A ground-state bootstrap for the antiferromagnetic Ising chain in a tilted field

Each site n ∈ ℤ has a spin ½, with Pauli matrices Xₙ, Yₙ, Zₙ, and

H = Σₙ [XₙXₙ₊₁ − Zₙ − Xₙ].

Without a trial state, bound ⟨ZₙZₙ₊₂⟩ and the energy per site, e, in every translation-invariant ground state.

Bounds are rounded outwards (lower ones down, upper ones up). Widths and percentages come from the printed bounds.

A ground state is stationary and no local operator A can lower its energy, so ⟨[H, A]⟩ = 0 and ⟨A†[H, A]⟩ ≥ 0. Here

[H, Xₙ] = 2i(−Yₙ),
[H, Yₙ] = 2i(Xₙ − Zₙ + Xₙ₋₁Zₙ + ZₙXₙ₊₁),
[H, Zₙ] = 2i(Yₙ − Xₙ₋₁Yₙ − YₙXₙ₊₁).

A semidefinite program over locally translation-invariant density matrices on three spins gives only ⟨ZₙZₙ₊₂⟩ ≥ −1. Each line adds one equation, or the real part of one inequality, rescaled and with its strings translated to the origin. It was picked for its gain and brevity, from up to 12 violated ones tried at that step. Its value at the previous optimum and the program's new bound follow.
- A = 2X₁ + 2iY₁ − Z₁: ⟨15X₁ + 10Z₁ − 10X₁X₂ − 2X₁Z₂ − 2Z₁X₂⟩ ≥ 12 (was 0.00), and now ⟨ZₙZₙ₊₂⟩ ≥ −0.155.
- A = 2X₁ + iY₁: ⟨X₁ + 5Z₁ − 2X₁X₂⟩ ≥ 4 (was 3.36), and now ⟨ZₙZₙ₊₂⟩ ≥ 0.080.
- A = Y₁: ⟨X₁ − Z₁ + X₁Z₂ + Z₁X₂⟩ = 0 (was −0.35), and now ⟨ZₙZₙ₊₂⟩ ≥ 0.112.
- A = Z₁Y₂: ⟨Y₁Y₂ + Z₁X₂ − Z₁Z₂ − X₁Y₂Y₃ + Z₁Z₂X₃⟩ = 0 (was 0.16), and now ⟨ZₙZₙ₊₂⟩ ≥ 0.120.

Starting afresh from ⟨ZₙZₙ₊₂⟩ ≤ 1:
- A = X₁ + iY₁ − Z₁: ⟨7X₁ + 3Z₁ − 4X₁X₂ − X₁Z₂ − Z₁X₂⟩ ≥ 4 (was 0.00), and now ⟨ZₙZₙ₊₂⟩ ≤ 0.970.
- A = Y₁: ⟨X₁ − Z₁ + X₁Z₂ + Z₁X₂⟩ = 0 (was −0.54), and now ⟨ZₙZₙ₊₂⟩ ≤ 0.940.
- A = Y₁X₂: ⟨Z₁ + X₁X₂ − Y₁Y₂ − Z₁X₂ + X₁Z₂X₃⟩ = 0 (was 0.91), and now ⟨ZₙZₙ₊₂⟩ ≤ 0.910.
- A = Z₁Y₂: ⟨Y₁Y₂ + Z₁X₂ − Z₁Z₂ − X₁Y₂Y₃ + Z₁Z₂X₃⟩ = 0 (was −0.79), and now ⟨ZₙZₙ₊₂⟩ ≤ 0.892.

Starting afresh from e ≤ 2.167:
- A = 2Y₁ − Y₁X₂ − 2iZ₁X₂: ⟨29X₁ + 10Z₁ − 22X₁X₂ − 4X₁Z₂ − 4Z₁X₂ − 8X₁X₃ + 4X₁X₂X₃⟩ ≥ 12 (was −63.22), and now e ≤ −0.049.
- A = 2X₁X₂ + X₁Z₂ + iY₁X₂: ⟨9Z₁ − 4X₁X₂ + 2X₁Z₂ + Y₁Y₂ + 3Z₁X₂ − 3Z₁Z₂ − X₁Y₂Y₃ − Z₁Z₂X₃⟩ ≥ 4 (was −8.50), and now e ≤ −0.416.
- A = 2X₁ + iY₁: ⟨X₁ + 5Z₁ − 2X₁X₂⟩ ≥ 4 (was 1.28), and now e ≤ −0.754.

The state may be averaged over complex conjugation and over the Pauli strings that commute with H, which settles many equations. With the remaining ones that fit the window (for single strings A within it), and the inequalities of all A on k adjacent spins, the bounds are as follows. Widths are those of e, relative to the estimate |e| ≈ 1.36071 from the trial state below.

spins | k | equations | ⟨ZₙZₙ₊₂⟩ | e | width / |e| | time
3 | 2 | 6 | 0.379 to 0.842 | −1.398 to −1.252 | 11% | 0.08 s
4 | 3 | 28 | 0.566 to 0.686 | −1.384 to −1.339 | 3.3% | 0.7 s
5 | 3 | 120 | 0.581 to 0.679 | −1.3705 to −1.344 | 1.9% | 3 s
6 | 3 | 496 | 0.586 to 0.659 | −1.369 to −1.353 | 1.2% | 48 s

A matrix-product state of bond dimension 16 has ⟨ZₙZₙ₊₂⟩ = 0.6244 and proves e ≤ −1.36071. On five spins:

conditions | ⟨ZₙZₙ₊₂⟩
equations only | −0.595 to 0.679
equations, k = 1 | 0.347 to 0.679
equations, k = 2 | 0.430 to 0.679
equations, k = 3 | 0.581 to 0.679
e ≤ −1.36071 only | 0.453 to 0.736
equations, k = 3, e ≤ −1.36071 | 0.581 to 0.641

The interval from commutators, of width 0.098, is 2.9 times narrower than the one from the trial energy, of width 0.283. On five spins positivity alone gives e ≥ −1.3727, and commutators raise that to −1.3705, closing about 18% of its gap to −1.36071. Without a trial state, the best bounds are 0.586 ≤ ⟨ZₙZₙ₊₂⟩ ≤ 0.659 and −1.369 ≤ e ≤ −1.353. They come from the first table's row for six spins. The programs' certificates are not printed.